Is there a gap in a four-state chain with the moves 01 ↔ 32 and 11 ↔ 30?

Each site of an infinite chain has the states |0⟩, |1⟩, |2⟩, |3⟩, and H = Σhᵢ, where hᵢ acts on 2 consecutive sites as P₁ + P₂ + (1/2)P₃, with orthogonal projectors on
P₁: |01⟩ − 3|32⟩
P₂: 2|11⟩ − |30⟩
P₃: the span of |10⟩, |20⟩, |23⟩
Bound Δ, the infimum of the positive spectrum over all finite defects and domain walls between zero-energy states.

All bounds are rounded outwards (lower ones down, upper ones up). The percentage width comes from the printed bounds.

The moves conserve the count N(1) − N(2) + 2N(3). Up to period 3, the repeating patterns on which no term acts are 0, 2, 3, 12, 13, 122 and 133.

Upper bounds. H maps a finite defect in such patterns only to other shapes and positions of it, and any positive level among these is at least Δ. A search of thousands of defects for low levels gave these examples:
- …000 1 333… and …000 32 333… form a closed class, which stays in place. On it 10H = [[1,−3], [−3,14]]. Here the lowest level is (15 − √205)/20 ≤ 0.03411.
- …333 2 333…, …333 01 333…, …333 111 333… and …333 130 333… form a closed class, which stays in place. On it 10H = [[14,−3,0,0], [−3,3,−4,0], [0,−4,16,−4], [0,0,−4,2]]. Here the lowest level is at most 0.01423, a root of 500x⁴ − 1750x³ + 1695x² − 305x + 4.
- …333 21 333… belongs to a closed class of 7 shapes, which stays in place. Here the lowest level is at most 0.004002.

On 3 sites, h₁+h₂ splits the strings on which it acts into connected classes:
001 032 (and 4 more with this spectrum): [[1,−3], [−3,9]]/10, eigenvalues 0, 1
010 320 (and 1 more with this spectrum): [[6,−3], [−3,14]]/10, eigenvalues 1/2, 3/2
011 030 321: [[9,−4,−3], [−4,2,0], [−3,0,9]]/10, characteristic polynomial x(25x² − 50x + 23), eigenvalues 0, (5 − √2)/5, (5 + √2)/5
013 323: [[1,−3], [−3,14]]/10, characteristic polynomial 20x² − 30x + 1, eigenvalues (15 − √205)/20, (15 + √205)/20
020 (and 15 more with this spectrum): 1/2
101 132: [[6,−3], [−3,9]]/10, characteristic polynomial 20x² − 30x + 9, eigenvalues (15 − 3√5)/20, (15 + 3√5)/20
110 300: [[13,−4], [−4,2]]/10, characteristic polynomial 10x² − 15x + 1, eigenvalues (15 − √185)/20, (15 + √185)/20
111 130 301 332: [[16,−4,−4,0], [−4,2,0,0], [−4,0,3,−3], [0,0,−3,9]]/10, characteristic polynomial x(x − 1)(50x² − 100x + 17), eigenvalues 0, (10 − √66)/10, 1, (10 + √66)/10
211 230: [[8,−4], [−4,7]]/10, characteristic polynomial 10x² − 15x + 4, eigenvalues (15 − √65)/20, (15 + √65)/20

Lower bounds. Let εₘ be the least nonzero level of m consecutive terms with open ends. Terms more than 1 apart commute, so their products are ≥ 0, and ‖h‖ ≤ 1. Squaring the block and adding its translates, as Knabe did, then gives Δ ≥ (mεₘ − 1)/(m − 1), which no length below makes positive. More flexibly, a semidefinite program makes Σᵢⱼhᵢhⱼ/(m − |i − j|) − γΣhᵢ/m + Y⊗1 − 1⊗Y ≥ 0 on the block, where Y acts on the excited states of m − 1 terms, within each class of strings that they connect. Over all translates Y cancels and only distant products are missing, so H² ≥ γH and Δ ≥ γ.
m | largest matrix | εₘ ≥ | in the class of | unknowns in Y | γ | seconds
2 | 4 | 0.0341 | 013 | 5 | fails (≈ −0.62) | 0.02
3 | 7 | 0.0140 | 0111 | 48 | fails (≈ −0.12) | 0.07
4 | 13 | 0.00400 | 11113 | 311 | fails (≈ −0.021) | 0.3
5 | 24 | 0.00400 | 111131 | 1728 | 0.00322 | 7

What mattered at m = 5. Each version of that inequality is limited by a worst block state (uncertified), whose products at distance 0, 1, … add up to about the best γ, in units of its energy. With Y = 0 it has 2, 10, 28, 44, 16% of its energy on successive terms (averaged over degenerate states), whereas Y forces equal shares.
version | % of its energy in the leading parts of h | products by distance | γ
Y = 0 | P₃: 48, P₁: 31, P₂: 21 | 0.758, −0.974, 0.046, ≈0, ≈0 | none
no products beyond distance 1 | P₂: 85, P₃: 9, P₁: 6 | 0.954, −1.157 | none
full | P₃: 55, P₁: 26, P₂: 19 | 0.7252, −0.7729, 0.0449, 0.0054, 0.0005 | 0.00322

So 0.00322 ≤ Δ ≤ 0.004002, a width of 20% of the upper bound.